Density-matrix bounds for methyllithium (LiCH₃) as its C–H bonds stretch, (6e, 6o)

The model geometry is C3v, with these bond lengths in Å: Li–C 1.98; each C–H 1.10. Angle: H1–C–H2 106°. From there C–H1, C–H2 and C–H3 are set to r = 0.9, 1.1, 1.3, 1.6, 1.9, 2.2 and 2.8 Å, the pieces moving rigidly. At each point H is the Coulomb Hamiltonian of 6 electrons in the 6 natural orbitals of a ¹A′ CASSCF/cc-pVDZ solution, with 3 inner orbitals (3 a′) kept full. This finite model is defined by its integrals in double precision, and its lower bounds say nothing about the continuum.

Orbitals at 1.1 Å (Cs labels; main atomic weights):
1 (a′): σ(C–H); H 1s 46%, C 2p 29%
2 (a′): σ(C–H1); C 2p 54%, H1 1s 31%
3 (a″): σ(C–H2, C–H3); C 2p 54%, H2/H3 1s 46%
4 (a′): σ*(C–H); H 1s 50%, C 2s 33%
5 (a′): σ*(C–H1); C 2p 40%, H1 1s 32%, non-valence 11%
6 (a″): σ*(C–H2, C–H3); H2/H3 1s 48%, C 2p 40%, non-valence 11%

E(r) is H's lowest singlet eigenvalue, in millihartree (mEh) from −47.020 hartree. The correlation energy will mean its depth below the restricted Hartree–Fock solution of H that is reached from Φ, the closed-shell determinant of these orbitals with most weight in that state. How do the lower bounds hold up along this path, and do MP2 or coupled cluster fall below them?

Energy bounds are rounded outwards (lower ones down, upper ones up), and MP2, CCSD and CCSD(T) energies towards E. The bounds' gaps, and the percentages that follow, come from the printed numbers.

⟨H⟩ is linear in the one- and two-electron density matrices (the moments), so its minimum under conditions that every state obeys is a lower bound, here certified in interval arithmetic. The minimizing moments are called the optimum. With annihilators a, occupations n = a†a and their total N, ⟨B†B⟩ ≥ 0 for any linear combination B of monomials aa (D), a†a† (Q) or a†a (G). For aaa (T1) or a†aa (T2), the three-electron terms cancel in ⟨B†B + BB†⟩ ≥ 0. The moments are spin-invariant, and obey the sum rules ⟨X(N − 6)⟩ = ⟨XS_z⟩ = 0 for X = 1 or a†a.

Full CI gives the trial state Ψ (¹A′), which is numerically exact, so the gaps below are the lower bounds' own slack.
r | natural occupations | weight of Φ | correlation energy | E ≤
0.9 Å | 1.99 1.99 1.99 0.01 0.01 0.01 | 0.98 | 42.8 | 71.440
1.1 Å | 1.98 1.98 1.98 0.02 0.02 0.02 | 0.97 | 55.4 | −55.617
1.3 Å | 1.97 1.96 1.96 0.04 0.03 0.03 | 0.95 | 72.3 | −20.041
1.6 Å | 1.92 1.92 1.92 0.10 0.07 0.07 | 0.88 | 108 | 100.646
1.9 Å | 1.82 1.82 1.81 0.22 0.16 0.16 | 0.75 | 158 | 205.296
2.2 Å | 1.69 1.69 1.63 0.40 0.30 0.30 | 0.57 | 225 | 273.441
2.8 Å | 1.34 1.34 1.23 0.78 0.66 0.66 | 0.22 | 382 | 326.396

Lower bounds, with each gap as a share of the correlation energy:
r | DQ | DQG | DQG+T1 | DQG+T1+T2
0.9 Å | −87.3 (371%) | 69.543 (4.4%) | 71.064 (0.88%) | 71.389 (0.12%)
1.1 Å | −223.4 (303%) | −58.85 (5.8%) | −56.215 (1.1%) | −55.703 (0.16%)
1.3 Å | −210.8 (264%) | −24.51 (6.2%) | −21.027 (1.4%) | −20.183 (0.20%)
1.6 Å | −144 (227%) | 94.72 (5.5%) | 98.701 (1.8%) | 100.321 (0.30%)
1.9 Å | −118 (205%) | 196.72 (5.4%) | 202.18 (2.0%) | 204.612 (0.43%)
2.2 Å | −149 (188%) | 261.89 (5.1%) | 268.80 (2.1%) | 272.429 (0.45%)
2.8 Å | −271 (156%) | 317.91 (2.2%) | 324.666 (0.45%) | 325.973 (0.11%)
mean seconds | 0.03 | 0.05 | 0.09 | 0.4

Next is the DQG optimum, uncertified. An eigenvalue is the least value of a condition's mean square over B with coefficients of norm 1 (– if above −10⁻⁵).
r | DQG gap | largest difference from Ψ's occupations | T1 eigenvalue | T2 eigenvalue | gap closed by T1
0.9 Å | 1.897 | 0.0011 | −0.0018 | −0.0025 | 80%
1.1 Å | 3.233 | 0.0025 | −0.0029 | −0.0039 | 82%
1.3 Å | 4.469 | 0.0052 | −0.0057 | −0.0068 | 78%
1.6 Å | 5.926 | 0.011 | −0.014 | −0.018 | 67%
1.9 Å | 8.576 | 0.026 | −0.030 | −0.039 | 64%
2.2 Å | 11.551 | 0.031 | −0.046 | −0.063 | 60%
2.8 Å | 8.486 | 0.056 | −0.073 | −0.13 | 80%

At 1.1 Å, Ψ has the leading weights |222000⟩ 0.971, |112110⟩ 0.0051, |121101⟩ 0.0051 (digits are occupations of that point's natural orbitals, in order). The DQG optimum violates T1, for example on orbitals 2 [σ(C–H1)], 4 [σ*(C–H)] and 5 [σ*(C–H1)]. Take B₁ = a₄↓a₄↑a₂↑ and B₂ = a₅↓a₅↑a₂↑ (braces are anticommutators).
rounded mean of | Ψ | DQG
{B₁†, B₁} = n₂↑n₄↑n₄↓ + (1−n₂↑)(1−n₄↑)(1−n₄↓) = 1 − n₂↑ − n₄↑ − n₄↓ + n₂↑n₄↑ + n₂↑n₄↓ + n₄↑n₄↓ | 0.0097 | 0.0091
{B₂†, B₂} = n₂↑n₅↑n₅↓ + (1−n₂↑)(1−n₅↑)(1−n₅↓) | 0.0018 | 0.0001
{B₁†, B₂} = [n₂↑ + (1−n₂↑)]a†₄↑a†₄↓a₅↓a₅↑ = a†₄↑a†₄↓a₅↓a₅↑ | 0.0030 | 0.0029
In the last column the cross term's size exceeds the Cauchy–Schwarz limit √(0.0091×0.0001) = 0.0010. For B = B₁ − 3B₂, ⟨B†B + BB†⟩ = 0.0091 + 9×0.0001 − 6×0.0029 = −0.0074, against 0.0079 in Ψ. Alone, this 2×2 block gains next to nothing.

That optimum also violates T2, for example on orbitals 1 [σ(C–H)], 4 [σ*(C–H)] and 5 [σ*(C–H1)]. Take B₁ = a†₁↓a₅↑a₄↑ and B₂ = a†₅↓a₄↑a₁↑.
rounded mean of | Ψ | DQG
{B₁†, B₁} = (1−n₁↓)n₄↑n₅↑ + n₁↓(1−n₄↑)(1−n₅↑) = n₁↓ − n₁↓n₄↑ − n₁↓n₅↑ + n₄↑n₅↑ | 0.9780 | 0.9808
{B₂†, B₂} = n₁↑n₄↑(1−n₅↓) + (1−n₁↑)(1−n₄↑)n₅↓ | 0.0029 | 0.0003
{B₁†, B₂} = [n₄↑ + (1−n₄↑)]a†₅↑a†₅↓a₁↓a₁↑ = a†₅↑a†₅↓a₁↓a₁↑ | −0.0173 | −0.0290
In the last column the cross term's size exceeds the Cauchy–Schwarz limit √(0.9808×0.0003) = 0.0172. For B = B₁ + 23B₂, ⟨B†B + BB†⟩ = 0.9808 + 529×0.0003 − 46×0.0290 = −0.1945, against 1.7163 in Ψ. Alone, this 2×2 block gains next to nothing.

At 2.2 Å, where the DQG gap is largest in mEh, Ψ has the leading weights |222000⟩ 0.571, |121110⟩ 0.070, |211101⟩ 0.070. The DQG optimum violates T2, for example on orbitals 2 [σ(C–H2, C–H3)], 4 [σ*(C–H)], 5 [σ*(C–H1)] and 6 [σ*(C–H2, C–H3)]. Take B₁ = a†₆↓a₄↑a₂↑, B₂ = a†₅↓a₆↑a₂↑ and B₃ = a†₄↓a₆↑a₂↑.
rounded mean of | Ψ | DQG
{B₁†, B₁} = n₂↑n₄↑(1−n₆↓) + (1−n₂↑)(1−n₄↑)n₆↓ = n₆↓ + n₂↑n₄↑ − n₂↑n₆↓ − n₄↑n₆↓ | 0.175 | 0.195
{B₂†, B₂} = n₂↑(1−n₅↓)n₆↑ + (1−n₂↑)n₅↓(1−n₆↑) | 0.040 | 0.021
{B₃†, B₃} = n₂↑(1−n₄↓)n₆↑ + (1−n₂↑)n₄↓(1−n₆↑) | 0.032 | 0.007
{B₁†, B₂} = −[n₂↑ + (1−n₂↑)]a†₄↑a†₅↓a₆↓a₆↑ = −a†₄↑a†₅↓a₆↓a₆↑ | 0.022 | 0.030
{B₁†, B₃} = −[n₂↑ + (1−n₂↑)]a†₄↑a†₄↓a₆↓a₆↑ = −a†₄↑a†₄↓a₆↓a₆↑ | −0.036 | −0.042
{B₂†, B₃} = −[n₂↑n₆↑ − (1−n₂↑)(1−n₆↑)]a†₄↓a₅↓ = (1 − n₂↑ − n₆↑)a†₄↓a₅↓ | 0.006 | 0.014
For B = B₁ − 2B₂ + 3B₃, the last column gives ⟨B†B + BB†⟩ = 0.195 + 4×0.021 + 9×0.007 − 4×0.030 − 6×0.042 − 12×0.014 = −0.198, against 0.247 in Ψ. Alone, this 3×3 block gives E ≥ 262.04, closing 1.3% of the gap.

That optimum also violates T1, for example on orbitals 3 [σ(C–H)] and 4 [σ*(C–H)]. For B = a₄↓a₄↑a₃↑, {B†, B} = n₃↑n₄↑n₄↓ + (1−n₃↑)(1−n₄↑)(1−n₄↓) = 1 − n₃↑ − n₄↑ − n₄↓ + n₃↑n₄↑ + n₃↑n₄↓ + n₄↑n₄↓ has the mean 0.029 in Ψ, but −0.009 in that optimum. Alone, this inequality gives E ≥ 261.96, closing 0.6% of the gap.

At 2.8 Å, Ψ has the leading weights |222000⟩ 0.224, |121110⟩ 0.107, |211101⟩ 0.107. The DQG optimum violates T1, for example on orbitals 1 [σ(C–H1)], 3 [σ(C–H)], 4 [σ*(C–H)] and 5 [σ*(C–H1)]. Take B₁ = a₅↑a₄↓a₁↑ and B₂ = a₄↓a₄↑a₃↑.
rounded mean of | Ψ | DQG
{B₁†, B₁} = n₁↑n₄↓n₅↑ + (1−n₁↑)(1−n₄↓)(1−n₅↑) = 1 − n₁↑ − n₄↓ − n₅↑ + n₁↑n₄↓ + n₁↑n₅↑ + n₄↓n₅↑ | 0.139 | 0.111
{B₂†, B₂} = n₃↑n₄↑n₄↓ + (1−n₃↑)(1−n₄↑)(1−n₄↓) | 0.005 | −0.002
{B₁†, B₂} = −[n₄↓ + (1−n₄↓)]a†₁↑a†₅↑a₄↑a₃↑ = −a†₁↑a†₅↑a₄↑a₃↑ | 0.013 | 0.040
The last column's −0.002 for B₂ is already impossible, and the cross term makes it worse. For B = B₁ − 2B₂, ⟨B†B + BB†⟩ = 0.111 − 4×0.002 − 4×0.040 = −0.057, against 0.107 in Ψ. Alone, this 2×2 block, the better of two tried, gives E ≥ 318.04, closing 1.5% of the gap.

MP2, CCSD (iterated from the CISD amplitudes) and CCSD(T) are floating-point values for the same H, on the restricted Hartree–Fock solution that Φ relaxes to. A value below a lower bound is marked with the first rung that shows it. A ? means that the printed bounds do not decide. Unmarked values lie above E.
r | HOMO–LUMO gap (hartree) | MP2 | CCSD | CCSD(T)
0.9 Å | 1.43 | 79.1 | 71.513 | 71.488
1.1 Å | 1.18 | −42.2 | −55.420 | −55.545
1.3 Å | 0.91 | 1.1 | −19.67 | −19.922
1.6 Å | 0.63 | 139.4 | 101.39 | 100.819
1.9 Å | 0.47 | 269.6 | 205.88 | 204.68 ?
2.2 Å | 0.36 | 369.1 | 267.9 < DQG+T1 | 265.0 < DQG+T1
2.8 Å | 0.19 | 516.9 | 267.6 < DQG | 64.3 < DQG
CCSD is below this H's exact energy at 2.2 Å and 2.8 Å, at 2.8 Å by at least 325.973 − 267.6 = 58.373 mEh (15% of the correlation energy). CCSD(T) is below this H's exact energy at 2.2 Å and 2.8 Å, at 2.8 Å by at least 325.973 − 64.3 = 261.673 mEh (69% of the correlation energy).

One point's lower bound and another's upper bound enclose E(2.8 Å) − E(1.1 Å), which the trial energies put at 382.013.
conditions | at least | at most | width over that
DQG | 317.91 − (−55.617) = 373.527 | 326.396 − (−58.85) = 385.246 | 3.1%
DQG+T1 | 324.666 − (−55.617) = 380.283 | 326.396 − (−56.215) = 382.611 | 0.61%
DQG+T1+T2 | 325.973 − (−55.617) = 381.59 | 326.396 − (−55.703) = 382.099 | 0.13%
DQG proves that 1.1 Å is the lowest of these points in this orbital space, whereas DQ cannot rule out 0.9 Å, 1.3 Å, 1.6 Å, 1.9 Å, 2.2 Å or 2.8 Å.